Electrons at fillings 1/4, 3/8 and 2/3 of the lowest Landau level, in an inversion layer

Spin-polarized electrons on the infinite plane are confined to the lowest Landau level, with ν particles per flux quantum. Lengths are in magnetic lengths ℓ, and energies in e²/ℓ. The Coulomb law is averaged over a frozen Fang–Howard profile of density ∝ z² exp(−z/0.2). The pair potential v(r) has the transform v̂(k) = (2π/k)(8 + 1.8k + 0.12k²)/(8(1 + 0.2k)³). We bound ε, the least interaction energy per particle less the uniform mean field, in this projected model.

Bounds are rounded outwards: lower ones and their terms down, and upper ones (the trial states' energies) up. Gaps and percentages come from the printed numbers.

The guiding centres Rⱼ have a structure factor s = ⟨|Σⱼ exp(ik·Rⱼ)|²⟩/N ≥ 0, averaged over angles and without the mean density's peak. Write x = k² and [f] = ∫s f exp(−x/2) dx. A particle has on average aₘ = 2ν − 2(−1)ᵐ + [Lₘ] ≥ 0 partners of relative angular momentum m, with Laguerre's Lₘ(x). The statistics make aₘ = 0 for even m. Pairs of holes can't be negative in number either, so aₘ ≥ 8 − 4/ν for odd m. With U = v̂/(4π), ε = ε₀ + [U]/2, where ε₀ = −½∫U exp(−x/2) dx = −0.49104, rounded down. Since s ≥ 0, any W ≤ U has [W] ≤ [U]. A certificate is a W whose moment the constraints bound from below. Interval arithmetic proves each inequality for all x > 0.

Those are the pair constraints. For three-fermion operators O, ⟨O†O + OO†⟩ ≥ 0 gives matrix conditions on the same unknowns. T2 is for a pair with odd m and a hole with angular momentum j about it, up to some m + j. Its diagonal is aₘ/4 + [ψ] ≥ 1, where ψ = 2(i!/(i + l)!) xˡ Lᵢ⁽ˡ⁾(x)² exp(−x/2), i = min(m, j) and l = |m − j|. T1 is for three particles, up to some total angular momentum, and starts with 3a₁ + a₃ ≥ 16 − 16/(3ν).

ν = 1/4. Use T2 for m = 1 and j = 2, with ψ = x(2 − x)² exp(−x/2).
W = 0.323L₀ + 0.0815L₁ + 0.016L₂ + 0.002L₃ + 0.014ψ = 0.4225 − 0.1195x + 0.022x²/2 − 0.002x³/6 + 0.014ψ ≤ U

x | 0.5 | 1 | 2 | 4 | 7.3 | 12.2
U | 0.5547 | 0.3588 | 0.2258 | 0.1376 | 0.0870 | 0.0575
W | 0.3777 | 0.3222 | 0.2248 | 0.1295 | 0.0813 | 0.0364

So [W] = 0.525 − 0.845ν + 0.078a₁ + 0.002a₃ + 0.014(a₁/4 + [ψ] − 1), and ε ≥ −0.49104 + 0.15687 = −0.33417.

ν = 3/8.
W = 0.3057L₀ + 0.0661L₁ + 0.0168L₂ + 0.0039L₃ = 0.3925 − 0.1114x + 0.0285x²/2 − 0.0039x³/6 ≤ U

x | 0.5 | 1 | 2 | 2.7 | 4 | 8 | 15
U | 0.5547 | 0.3588 | 0.2258 | 0.1830 | 0.1376 | 0.0809 | 0.0484
W | 0.3403 | 0.2947 | 0.2215 | 0.1828 | 0.1333 | 0.0805 | −0.2660

So [W] ≥ 0.21755 + 0.0544a₁ + 0.0039(3a₁ + a₃ − 16/9), and ε ≥ −0.49104 + 0.10877 = −0.38227.

ν = 2/3. Use T2 for m = 1 and j = 2, with ψ = x(2 − x)² exp(−x/2). The optimum with pair constraints alone violates it, with a₁/4 + [ψ] = 0.926.
W = 0.3119L₀ + 0.0729L₁ + 0.0139L₂ + 0.0017L₃ + 0.0112ψ = 0.4004 − 0.1058x + 0.019x²/2 − 0.0017x³/6 + 0.0112ψ ≤ U

x | 0.5 | 1 | 2.4 | 4 | 6.1 | 13.2
U | 0.5547 | 0.3588 | 0.1988 | 0.1376 | 0.1000 | 0.0539
W | 0.3597 | 0.3106 | 0.1986 | 0.1353 | 0.0986 | 0.0327

So [W] ≥ 0.12333 + 0.0665(a₁ − 2) + 0.0005(a₃ − 2) + 0.0112(a₁/4 + [ψ] − 1) + 0.0012(3a₁ + a₃ − 8), and ε ≥ −0.49104 + 0.06166 = −0.42938.

Upper bounds come from Hartree–Fock states. Uniform occupation gives νε₀, and each density wave adds its direct energy less its exchange.

State | ν = 1/4 | ν = 3/8 | ν = 2/3
uniform occupation | −0.1227 | −0.1841 | −0.3273
stripes | −0.2768 (period 4.7) | −0.3241 (period 4.3) | −0.4005 (period 4.4)
triangular Wigner crystal | −0.3098 | −0.3456 | −0.4133 (of holes)
triangular crystal of 2-particle bubbles | −0.2553 | −0.3222 | −0.3973 (of holes)

Optimized lower bounds follow, first from the pair constraints up to a given m, and last with one group of them left out.

Constraints | ν = 1/4 | ν = 3/8 | ν = 2/3 | Time
s ≥ 0 alone | −0.4911 | −0.4911 | −0.4911 | –
m ≤ 1 | −0.3527 | −0.3899 | −0.4345 | 0.07 s
m ≤ 3 | −0.3338 | −0.3846 | −0.4300 | 0.04 s
m ≤ 5 | −0.3312 | −0.3834 | −0.4300 | 0.04 s
m ≤ 7 | −0.3312 | −0.3834 | −0.4300 | 0.06 s
m ≤ 11 | −0.3309 | −0.3826 | −0.4296 | 0.1 s
m ≤ 15 | −0.3306 | −0.3826 | −0.4294 | 0.1 s
m ≤ 19 | −0.3306 | −0.3825 | −0.4294 | 0.1 s
pairs and T1 to 15 | −0.3306 | −0.3812 | −0.4294 | 0.2 s
pairs and T2 to 4 | −0.3306 | −0.3825 | −0.4289 | 0.1 s
pairs and T2 to 10 | −0.3295 | −0.3766 | −0.4266 | 0.7 s
pairs and T1 to 15 and T2 to 16 | −0.3268 | −0.3757 | −0.4258 | 1.0 s
m ≤ 19 without the statistics' zeros | −0.3309 | −0.3843 | −0.4299 | –
m ≤ 19 without aₘ ≥ 0 | −0.3827 | −0.4008 | −0.4294 | –
m ≤ 19 without hole pairs | – | – | −0.4429 | –

With gaps relative to the best trial state's gain over uniform occupation:
At ν = 1/4, −0.3268 ≤ ε ≤ −0.3098 (9.1%); T1 and T2 close 18% of the gap that pairs leave.
At ν = 3/8, −0.3757 ≤ ε ≤ −0.3456 (19%); T1 and T2 close 18% of the gap that pairs leave.
At ν = 2/3, −0.4258 ≤ ε ≤ −0.4133 (15%); T1 and T2 close 22% of the gap that pairs leave.

The first amplitudes at the relaxations' optima are uncertified, and 0 means under 0.0005.

m | 1 | 3 | 5 | 7
pseudopotential Vₘ | 0.428 | 0.274 | 0.217 | 0.185
ν = 1/4: aₘ with pair constraints | 0 | 0 | 0.60 | 5.27
with T1 and T2 | 0 | 0 | 2.35 | 0.92
in the best trial state | 0.06 | 0.54 | 1.42 | 1.78
ν = 3/8: aₘ with pair constraints | 0 | 1.37 | 4.63 | 0.57
with T1 and T2 | 0 | 2.42 | 2.13 | 1.06
in the best trial state | 0.46 | 1.80 | 2.13 | 1.34
ν = 2/3: aₘ with pair constraints | 2.00 | 2.19 | 4.47 | 2.45
with T1 and T2 | 2.00 | 2.76 | 3.14 | 2.59
in the best trial state | 2.14 | 2.70 | 3.04 | 2.76